Two electrons in a prolate quantum dot

Two electrons in a trap with frequencies 2, 2 and 1 have the relative Hamiltonian H = p² + ¼[4(x² + y²) + z²] + λ/r on ℝ³, in oscillator units, with λ = 14. E₁ ≤ E₂ ≤ … are its triplet levels that are even in z, with angular momentum 3 about that axis.

Bounds, including ρ, are rounded outwards (lower ones down, upper ones up). Gaps come from the printed numbers.

At λ = 0, the levels (i + ½) + 2(j + 1), with i even and j = 3, 5, …, begin with 8.5 at (0, 3), 10.5 at (2, 3), 12.5 at (0, 5), 12.5 at (4, 3), 14.5 at (2, 5), 14.5 at (6, 3), 16.5 at (0, 7), 16.5 at (4, 5), 16.5 at (8, 3) and 18.5 at (2, 7). The tangent 14/r ≥ 21/3.08 − 7r²/3.08³ takes 0.9583 off each squared trap frequency, leaving modes 0.2042 and 1.7440. So E₁ ≥ 13.896 from 6.8182 + 0.5 × 0.2042 + 4 × 1.7440 and E₂ ≥ 14.304 from 6.8182 + 2.5 × 0.2042 + 4 × 1.7440.

Trial functions are rᵏ Y(l, m = 3) exp(−0.35r²), with θ the angle from the z axis and |l| ≤ k ≤ D. H sends rᵏ to [l(l + 1) − k(k + 1)]rᵏ⁻² + λrᵏ⁻¹ + (1.4k + 2.1)rᵏ + (0.51 − 0.75 cos²θ)rᵏ⁺², and between l = 3, 5 and 7, cos²θ has diagonal 1/9, 41/117, 93/221 and couplings √(16/891) and √(72/1859).

Levels rise with λ, and if Eₙ₊₁ ≥ ρ, a state with mean η < ρ and variance σ² proves Eₙ ≥ η − σ²/(ρ − η). So start from E₁₀ ≥ 18.5, and raise λ while the Ritz value of E₉ (D = 28) stays under that.
λ | Ritz values just below η | η − σ²/(ρ − η) | from here on
4.5 | 15.79, 16.04, 17.69, 17.86 | 18.3843 − (1.4×10⁻⁷)/(18.5 − 18.3843) | E₉ ≥ 18.384
6 | 15.12, 16.21, 16.55, 18.08 | 18.3005 − (7.3×10⁻⁶)/(18.384 − 18.3005) | E₈ ≥ 18.3
6.5 | 14.54, 15.32, 16.35, 16.71 | 18.2044 − (1.7×10⁻⁵)/(18.3 − 18.2044) | E₇ ≥ 18.204
10.75 | 14.30, 15.82, 16.99, 17.52 | 18.1208 − (4.6×10⁻⁷)/(18.204 − 18.1208) | E₆ ≥ 18.12
12.75 | 13.99, 14.99, 16.42, 17.73 | 18.0620 − (2.4×10⁻⁶)/(18.12 − 18.0620) | E₅ ≥ 18.061
13.5 | 14.27, 15.24, 16.64 | 17.9934 − (4.5×10⁻⁸)/(18.061 − 17.9934) | E₄ ≥ 17.993

At λ = 14, take ρ = 17.993. On the lowest three Ritz vectors, each negative eigenvalue μ of H − ρ against (H − ρ)² gives one of Lehmann's lower bounds ρ + 1/μ, from E₃ down. E₁'s gap is relative to its Coulomb shift 5.94.
D | functions | E₃ | E₂ | E₁ | σ² for E₁ | gap | time
6 | 6 | [15.35, 18.37] | [14.32, 16.40] | ≤ 14.668 | 0.48 | – | 7 ms
8 | 12 | [15.65, 17.79] | [14.49, 15.72] | [8.28, 14.51] | 0.25 | 105% | 8 ms
12 | 30 | [16.29, 16.92] | [15.349, 15.432] | [14.4397, 14.4470] | 0.018 | 0.12% | 20 ms
16 | 56 | [16.746, 16.792] | [15.4136, 15.4152] | [14.444905, 14.444997] | 0.00032 | 0.0015% | 40 ms
24 | 132 | [16.786374, 16.786385] | [15.41489059, 15.41489074] | [14.444975100, 14.444975105] | 1.5×10⁻⁸ | 8.4×10⁻⁸% | 90 ms
Neither 10.5 nor 14.304 could have served as Temple's ρ for E₁. E₁'s trial state has weights 0.5367, 0.3462, 0.0979, 0.0169, 0.0021, 0.0002 in l = 3, 5, 7, 9, 11, 13, and under 0.0001 in each other l.